5 + 2 unequal charges on the sphere S² with the long-range repulsion −r

7 classical particles lie on the unit sphere in ℝ³: 5 of kind A with charge q = 1 and 2 of kind B with charge q = 6. A pair at chord distance r has the energy qq′ times −r. Enclose the lowest total energy E₀.

Bounds are rounded outwards (lower ones down, upper ones up). Unless stated otherwise, gaps come from the printed bounds.

With t = x·y = 1 − r²/2, two unit charges have f(t) = −(2 − 2t)^(1/2). The zonal polynomials of S² are P₁ = t, P₂ = (3t² − 1)/2, P₃ = (5t³ − 3t)/2, P₄ = (35t⁴ − 30t² + 3)/8, … By the addition theorem, Σ_ij z_i z_j P_k(t_ij) ≥ 0 for any weights z.

First take z = q. Then any h = Σ c_k P_k ≤ f with c₁, c₂, … ≥ 0 gives E₀ ≥ [289c₀ − 77h(1)]/2, as Σq = 17 and Σq² = 77. That is the Delsarte–Yudin problem for M = 289/77 ≈ 3.753 equal particles. If their low multipoles vanished, a particle's partners would have Σ t^j = M⟨t^j⟩ − 1, with the uniform average ⟨t^j⟩, that is −1, 0.2511, … The best h of degree m touches f at the nodes t of their Gauss or Radau rule, with weights w, and proves 38.5 Σ w f. The table uses the unrounded t and w.
m | t (w) | f(t) | lower bound
1 | −0.363 (2.75) | −1.651 | −175.03

A single h touches f at the same t for all pairs, whatever their charges. Instead give pairs of the kinds a and b their own h_ab = c_ab + Σ G_k[a, b] P_k ≤ f. If the matrices G_k are positive semidefinite, each multipole term T_k = ½ Σ_ij q_i q_j G_k[a_i, a_j] P_k(t_ij) is nonnegative, and E is a constant plus Σ_pairs qq′(f − h_ab) + Σ T_k. A certificate of degree 3, checked in interval arithmetic, is
h_AA = −1.34852 + 0.7834 P₁ + 0.154 P₂ + 0.0624 P₃
h_AB = −1.39891 + 0.6515 P₁ + 0.037 P₂ − 0.0134 P₃
h_BB = −1.46774 + 0.5419 P₁ + 0.0089 P₂ + 0.0029 P₃
The G_k pass an exact positivity test, with determinants 7.2×10⁻⁵, 1.6×10⁻⁶, 1.4×10⁻⁶. The constant is qq′c_ab for each pair, less ½q² Σ_k G_k[a, a] for each particle:
E₀ ≥ 10 × (−1.34852) + 60 × (−1.39891) + 36 × (−1.46774) − 2.5 × 0.9998 − 36 × 0.5537 = −172.69114.

Semidefinite programs give the best certificates. The middle columns are the dual optimum's nearest shell with at least 0.05 partners, as t (partners), and are uncertified.
degree | A around A | A around B | B around B | lower bound | seconds
1 | 0.214 (4) | −0.191 (5) | −0.804 (1) | −173.511 | 0.05
2 | 0.546 (3.6) | −0.254 (5) | −0.749 (1) | −172.917 | 0.08
3 | 0.637 (2.81) | −0.201 (4.89) | −0.781 (1) | −172.686 | 0.1
4 | 0.726 (2.49) | −0.238 (4.95) | −0.755 (1) | −172.6232 | 0.1
7 | 0.739 (2.16) | −0.204 (4.63) | −0.758 (1) | −172.5937 | 0.3
14 | 0.739 (2.16) | −0.204 (4.63) | −0.758 (1) | −172.5937 | 0.4

The best of 800 numerical descents (point group C2v) has its nearest pairs in these ranges (up to four in a row).
pairs | t (partners) | energy of all such pairs
A around A | 0.81 (0.8), 0.74 (0.8), 0.31 (0.4), 0.21 (0.8) | −11.6848
A around B | −0.06 (2), −0.25 to −0.31 (3) | −92.2870
B around B | −0.81 (1) | −68.5562
So −172.5937 ≤ E₀ ≤ −172.5280. Relative to the correlation energy (the 31.19 saved over random positions), the gap is 8.0% with a single h of degree 1, and with matrices 3.2% at degree 1, 1.2% at 2, 0.51% at 3, 0.31% at 4, 0.21% at 7 and 0.21% at 14.

From unrounded values, the last gap comes from f − h on AB pairs (28%), T₃ (19%), T₄ (17%), f − h on AA pairs (15%) and other terms, each no larger (21% in all). In the degree-14 certificate, the top eigenvectors of G₁, G₂, …, times the charges, weight a B 5, 1.41, −1.31, −1.36, 0.91 times as much as an A, against the charge ratio 6.